Limits on short-range order in an alloy on the rhombohedral lattice of chains

The infinite rhombohedral lattice of chains consists of the integer points (x, y, z) with x − y ≡ z mod 3, with metric R² = 10x² + 10xy + 10y² + z². A fraction θ of the sites hold solute atoms (n = 1), and the rest host atoms (n = 0). Each symmetry class of pairs has a mean P = ⟨nᵢnⱼ⟩ and a Warren–Cowley parameter α = (P − θ²)/(θ − θ²).

class | R² | example | pairs per site
1 | 9 | (0,0,0) to (0,0,3) | 1
2 | 11 | (0,0,0) to (1,0,1) | 3
3 | 14 | (0,0,0) to (0,1,2) | 3
5 | 30 | (0,0,0) to (1,1,0) | 3

Bound α₅ from both sides, over all arrangements with (θ, α₁, α₂, α₃) = (1/2, −0.7, −0.9, 0.8), (1/2, −0.2, 0.3, 0.1) or (1/4, −0.3, −0.15, −0.25).

An inequality that holds in every state of a small cluster can be averaged over all the cluster's symmetry images. That makes it a linear constraint on the moments (θ, P₁, P₂, P₃, P₅) in any configuration, periodic or not. Below, a, b, c, … are the values on a cluster's sites, in order, and brackets give the classes of their pairs. Coexisting domains of periodic structures attain any weighted mean of their moments.

For (1/2, −0.7, −0.9, 0.8), P = (1 + α)/4.
Trivially P₁ ≥ 0, so α₁ ≥ −1. Let I be solute atoms only where x + z ≡ 0 mod 2 (2-site cell, space group C2/m), with moments (1/2, 0, 1/3, 1/6, 1/6). Pure I attains it.
On the pair a (0,0,0), b (0,0,3) [in class 1], L₁ = ⟨a(1−b)⟩ = θ − P₁ ≥ 0.
P₁ = θ − L₁ ≤ 1/2, so α₁ ≤ 1. Let II be the pure host, with moments (0, 0, 0, 0, 0). Let III be the pure solute, with moments (1, 1, 1, 1, 1). The mixture (1/2) II + (1/2) III attains it.

Now fix α₁ = −0.7, so that P₁ = 3/40.
On the triangle a (0,0,0), b (1,0,1), c (0,0,3) [ac in class 1; ab in 2; bc in 3], the integer N = a+b−c has ⟨N⟩ = θ and ⟨N²⟩ = 3θ − 2P₁ + 2P₂ − 2P₃, so N(N−1) ≥ 0 gives L₂ = θ − P₁ + P₂ − P₃ ≥ 0.
On (0,0,0), (1,0,1), (0,1,2) [ab, bc in 2; ac in 3], (a+b+c−1)(a+b+c−2) ≥ 0 gives L₃ = 1 − 3θ + 2P₂ + P₃ ≥ 0.
P₂ = (2θ + P₁ + L₂ + L₃ − 1)/3 ≥ 1/40, so α₂ ≥ −9/10. Let IV be solute atoms only where z ≡ 0 mod 3 (3-site cell, space group P-3m1), with moments (1/3, 1/3, 0, 0, 1/3). Let V be solute atoms only where z ≡ 0 mod 2 (2-site cell, space group R-3m), with moments (1/2, 0, 0, 1/2, 1/2). Let VI be host atoms only where z ≡ 0 mod 3 (3-site cell, space group P-3m1), with moments (2/3, 2/3, 1/3, 1/3, 2/3). The mixture (3/40) IV + (17/20) V + (3/40) VI attains it.
On the sites of L₂, (a−b+c)(a−b+c−1) ≥ 0 gives L₄ = θ + P₁ − P₂ − P₃ ≥ 0.
On the sites of L₃, (a−b+c)(a−b+c−1) ≥ 0 gives L₅ = θ − 2P₂ + P₃ ≥ 0.
P₂ = (2θ + P₁ − L₄ − L₅)/3 ≤ 43/120, so α₂ ≤ 13/30. The mixture (3/40) II + (17/20) I + (3/40) III attains it.

Now fix α₂ = −0.9, so that P₁ = 3/40 and P₂ = 1/40.
P₃ = 3θ + L₃ − 1 − 2P₂ ≥ 9/20, so α₃ ≥ 4/5. The mixture (3/40) IV + (17/20) V + (3/40) VI attains it.
P₃ = θ − P₁ + P₂ − L₂ ≤ 9/20, so α₃ ≤ 4/5. The mixture (3/40) IV + (17/20) V + (3/40) VI attains it.

Now fix α₃ = 0.8, so that P₁ = 3/40, P₂ = 1/40 and P₃ = 9/20.
On (0,0,0), (1,1,0), (1,0,1) [ac, bc in 2; ab in 5], (a+b+c−1)(a+b+c−2) ≥ 0 gives L₆ = 1 − 3θ + 2P₂ + P₅ ≥ 0.
P₅ = 3θ + L₆ − 1 − 2P₂ ≥ 9/20, so α₅ ≥ 4/5. Let VII be solute atoms only where y ≡ 0 mod 2 (2-site cell, space group P2/m), with moments (1/2, 1/2, 1/6, 1/6, 1/6). The mixture (17/20) V + (3/20) VII attains it.
On (0,0,0), (1,1,0) [in class 5], L₇ = ⟨b(1−a)⟩ = θ − P₅ ≥ 0.
P₅ = θ − L₇ ≤ 1/2, so α₅ ≤ 1. The mixture (3/40) IV + (17/20) V + (3/40) VI attains it. These bounds on α₅ span 10% of a lone pair's range, −1 to 1. They rule out α₅ = 0.

For (1/2, −0.2, 0.3, 0.1), P = (1 + α)/4, so P₁ = 1/5, P₂ = 13/40 and P₃ = 11/40.
On a (1,0,−2), b (2,−1,0), c (0,0,0), d (1,1,0), e (1,0,1) [ae in 1; be, ce, de in 2; ab, ac, ad in 3; bc, bd, cd in 5], N = b+c+d−a−e has ⟨N⟩ = θ and ⟨N²⟩ = 5θ + 2P₁ − 6P₂ − 6P₃ + 6P₅, so N(N−1) ≥ 0 gives L₈ = 2θ + P₁ − 3P₂ − 3P₃ + 3P₅ ≥ 0.
P₅ = (3P₂ + 3P₃ + L₈ − 2θ − P₁)/3 ≥ 1/5, so α₅ ≥ −1/5. Let VIII be solute atoms only where y + 2z ≡ 0, 1 mod 4 (4-site cell, space group C2/c), with moments (1/2, 0, 1/6, 1/3, 1/6). Let IX be solute atoms only where y ≡ 0, 1 mod 4 (4-site cell, space group P2/c), with moments (1/2, 1/2, 1/3, 1/3, 1/6). The mixture (1/20) II + (3/20) VIII + (9/20) I + (3/10) IX + (1/20) III attains it.
P₅ = θ − L₇ ≤ 1/2, so α₅ ≤ 1. Let X be solute atoms only where z ≡ 0, 1, 2 mod 6 (6-site cell, space group P-3m1), with moments (1/2, 0, 1/3, 1/6, 1/2). The mixture (1/10) II + (3/20) IV + (3/40) V + (21/40) X + (3/20) III attains it. These bounds on α₅ span 60% of a lone pair's range, −1 to 1.

For (1/4, −0.3, −0.15, −0.25), P = (1 + 3α)/16, so P₁ = 1/160, P₂ = 11/320 and P₃ = 1/64.
On a (0,1,−1), b (0,0,0), c (1,1,0), d (−1,2,0), e (1,0,1), f (−1,1,1), g (0,2,1), k (0,1,2), l (0,0,3), m (1,1,3), o (−1,2,3), add these lines, whose means follow the arrows:
  −(b + c + d + l + m + o) − 2(a + e + f + g) − 3k → −17θ
  2ak + bl + cm + do → 5P₁
  2(ek + fk + gk) + ab + ac + ad + be + bf + ce + cg + df + dg + kl + km + ko → 18P₂
  2(ae + af + ag) + bk + ck + dk + el + em + fl + fo + gm + go → 15P₃
  ef + eg + fg + lm + lo + mo → 6P₅
Over 2¹¹ states the least sum is −3, so L₉ = 3 − 17θ + 5P₁ + 18P₂ + 15P₃ + 6P₅ ≥ 0.
P₅ = (17θ + L₉ − 3 − 5P₁ − 18P₂ − 15P₃)/6 ≥ 39/640, so α₅ ≥ −1/120. Let XI be solute atoms only where 2x − 5y + 4z ≡ 0 mod 18 (6-site cell, space group P-1), with moments (1/6, 0, 0, 0, 0). Let XII be solute atoms only where x + 2y + z ≡ 0 mod 5 (5-site cell, space group C2/m), with moments (1/5, 0, 0, 0, 1/15). Let XIII be solute atoms only where y + 2z ≡ 0 mod 4 (4-site cell, space group C2/m), with moments (1/4, 0, 0, 1/12, 0). Let XIV be solute atoms only at (0,0,0), with periods (0,0,3), (2,0,−1), (0,2,1) (4-site cell, space group R-3m), with moments (1/4, 1/4, 0, 0, 0). Let XV be solute atoms only where 2x + y − 2z ≡ 0 mod 9 (3-site cell, space group C2/m), with moments (1/3, 0, 1/9, 0, 1/9). The mixture (9/160) XI + (27/64) XII + (3/16) XIII + (1/40) XIV + (99/320) XV only reaches 0.
P₅ = θ − L₇ ≤ 1/4, so α₅ ≤ 1. Let XVI be solute atoms only where z ≡ 0 mod 4 (4-site cell, space group R-3m), with moments (1/4, 0, 0, 0, 1/4). Let XVII be solute atoms only where z ≡ 0, 1 mod 5 (5-site cell, space group R-3m), with moments (2/5, 0, 1/5, 0, 2/5). The mixture (7/64) II + (61/80) XVI + (3/160) IV + (1/64) XVII + (3/32) X attains it. These bounds on α₅ span 76% of a lone pair's range, −1/3 to 1.

The searches whose results were kept took 0.3 s, with candidate clusters and inequalities already listed.